Bounds on the charge dispersion of a superconducting island with Josephson energy 20 cos φ + 8 cos 4φ

A superconducting island has H = 4(n − g)² + V in units of its charging energy e²/2C, with V = 20 cos φ + 8 cos 4φ. The phase φ has period 2π, and n = −i d/dφ counts Cooper pairs, with no cut-off. The offset charge is g. Bound the charge dispersion, Δ, which is the ground energy at g = ½ minus that at g = 0.

Bounds, including derived ones, are rounded outwards (lower ones down, upper ones up). The relative width of Δ's interval comes from the printed numbers.

Gauging g away makes ψ periodic at g = 0 and antiperiodic at g = ½. Let E₀ be the lowest periodic level, and E₊ and E₋ the lowest even and odd antiperiodic ones, so that Δ = min(E₊, E₋) − E₀. In z = cos φ, V = 64z⁴ − 64z² + 20z + 8. Each of these states has the sign of a known function G, so μₜ = ∫zᵗ Gψ dφ are moments of a positive measure (Handy and Bessis). Write (H − E)Gh = GR, with primes for d/dz. Then ∫GRψ = 0 for h = zᵗ is their recursion, and their Hankel minors are nonnegative.
For E₀, with G = 1 and μ₀ = 1:
  R = (4z² − 4)h″ + 4zh′ + (64z⁴ − 64z² + 20z + 8 − E)h
  64μₜ₊₄ − 64μₜ₊₂ + 20μₜ₊₁ + [4(t² + 2) − E]μₜ − 4t(t − 1)μₜ₋₂ = 0
  μ₄ = (−8 + E − 20μ₁ + 64μ₂)/64
  μ₅ = (−12μ₁ + Eμ₁ − 20μ₂ + 64μ₃)/64
  μ₆ = (E − 20μ₁ + 40μ₂ + Eμ₂ − 20μ₃)/64
  μ₂μ₄ − μ₃² = (−8μ₂ + Eμ₂ − 20μ₁μ₂ + 64μ₂² − 64μ₃²)/64 ≥ 0
For E₊, with G = cos(φ/2) and μ₀ = 1:
  R = (4z² − 4)h″ + (8z − 4)h′ + (64z⁴ − 64z² + 20z + 9 − E)h
  64μₜ₊₄ − 64μₜ₊₂ + 20μₜ₊₁ + [(4t² + 4t + 9) − E]μₜ − 4tμₜ₋₁ − 4t(t − 1)μₜ₋₂ = 0
  μ₄ = (−9 + E − 20μ₁ + 64μ₂)/64
  μ₅ = (4 − 17μ₁ + Eμ₁ − 20μ₂ + 64μ₃)/64
  μ₆ = (−1 + E − 12μ₁ + 31μ₂ + Eμ₂ − 20μ₃)/64
  μ₂μ₄ − μ₃² = (−9μ₂ + Eμ₂ − 20μ₁μ₂ + 64μ₂² − 64μ₃²)/64 ≥ 0
For E₋, with G = sin(φ/2) and μ₀ = 1:
  R = (4z² − 4)h″ + (8z + 4)h′ + (64z⁴ − 64z² + 20z + 9 − E)h
  64μₜ₊₄ − 64μₜ₊₂ + 20μₜ₊₁ + [(4t² + 4t + 9) − E]μₜ + 4tμₜ₋₁ − 4t(t − 1)μₜ₋₂ = 0
  μ₄ = (−9 + E − 20μ₁ + 64μ₂)/64
  μ₅ = (−4 − 17μ₁ + Eμ₁ − 20μ₂ + 64μ₃)/64
  μ₆ = (−1 + E − 28μ₁ + 31μ₂ + Eμ₂ − 20μ₃)/64
  μ₂μ₄ − μ₃² = (−9μ₂ + Eμ₂ − 20μ₁μ₂ + 64μ₂² − 64μ₃²)/64 ≥ 0

An h with R > 0 contradicts this, and so excludes E. For G = 1 and E = −13.5,
  h = z⁶ − 20z⁵ + 7z⁴ + 21z³ − 17.8z² + 20z − 5.6
  h′ = 6z⁵ − 100z⁴ + 28z³ + 63z² − 35.6z + 20
  h″ = 30z⁴ − 400z³ + 84z² + 126z − 35.6
  R = 64z¹⁰ − 1280z⁹ + 384z⁸ + 2644z⁷ − 1821.7z⁶ − 2354z⁵ + 1679.3z⁴ + 1171.5z³ − 245.1z² − 106z + 22
R is positive for −1 < z < 1, with minimum 0.33 at z ≈ −0.960. Here h changes sign at z ≈ 0.342. Kept only where h < 0, so that hR < 0, the test function is a trial state of energy below E, so E₀ < −13.5.
For G = sin(φ/2) and E = −15.3,
  h = −z⁴ + 1.5z² + 0.6
  h′ = −4z³ + 3z
  h″ = −12z² + 3
  R = −64z⁸ + 160z⁶ − 20z⁵ − 161.9z⁴ + 14z³ + 82.05z² + 24z + 2.58
R is positive for −1 < z < 1, with minimum 0.12 at z ≈ −0.834. As h > 0 too, the local energy E + R/h exceeds E, and E₋ > −15.3 (Barta).
The table has the best bounds found as more moments are used, each with an exactly checked h. Diagonalization guides the search for E.

moments up to | E₀ | E₊ | E₋ | Δ | seconds
z⁴ | [−22.9, 28.2] | [−22.0, 29.2] | [−21.9, 29.1] | ≤ 52 | 0.08
z⁶ | [−20.6, −7.1] | [−10.0, 6.5] | [−20.8, −7.0] | ≤ 13.6 | 0.09
z⁸ | [−15.6, −10.7] | [−8.3, 2.7] | [−15.0, −12.9] | ≤ 2.7 | 0.1
z¹⁰ | [−14.33, −13.62] | [−5.36, −4.64] | [−14.29, −13.64] | ≤ 0.69 | 0.1
z¹² | [−14.05, −13.90] | [−5.15, −4.89] | [−14.004, −13.943] | ≤ 0.107 | 0.1
z¹⁶ | [−13.9786, −13.9768] | [−5.0055, −5.0030] | [−13.97754, −13.97687] | ≤ 0.00173 | 0.2
z²⁰ | [−13.9776947, −13.9776847] | [−5.004397, −5.004383] | [−13.9771831, −13.9771793] | [0.0005016, 0.0005154] | 0.3
z²⁴ | [−13.977689718, −13.977689684] | [−5.004389496, −5.004389456] | [−13.977181324, −13.977181311] | [0.000508360, 0.000508407] | 0.5

The last interval for Δ has a width of 9.2×10⁻⁵ times its midpoint. At g = ½ the ground state is odd about φ = 0 in this gauge, and the first excitation energy lies in [8.972791815, 8.972791868].

The same method gives Δ as the capacitance is scaled, with V and the unit of energy kept. The factor 3 was not tried, as diagonalization gives too small a Δ there.

factor | Δ
0.5 | [0.0207368, 0.0207391]
1 | [0.000508360, 0.000508407]
2 | [0.0000032523, 0.0000032544]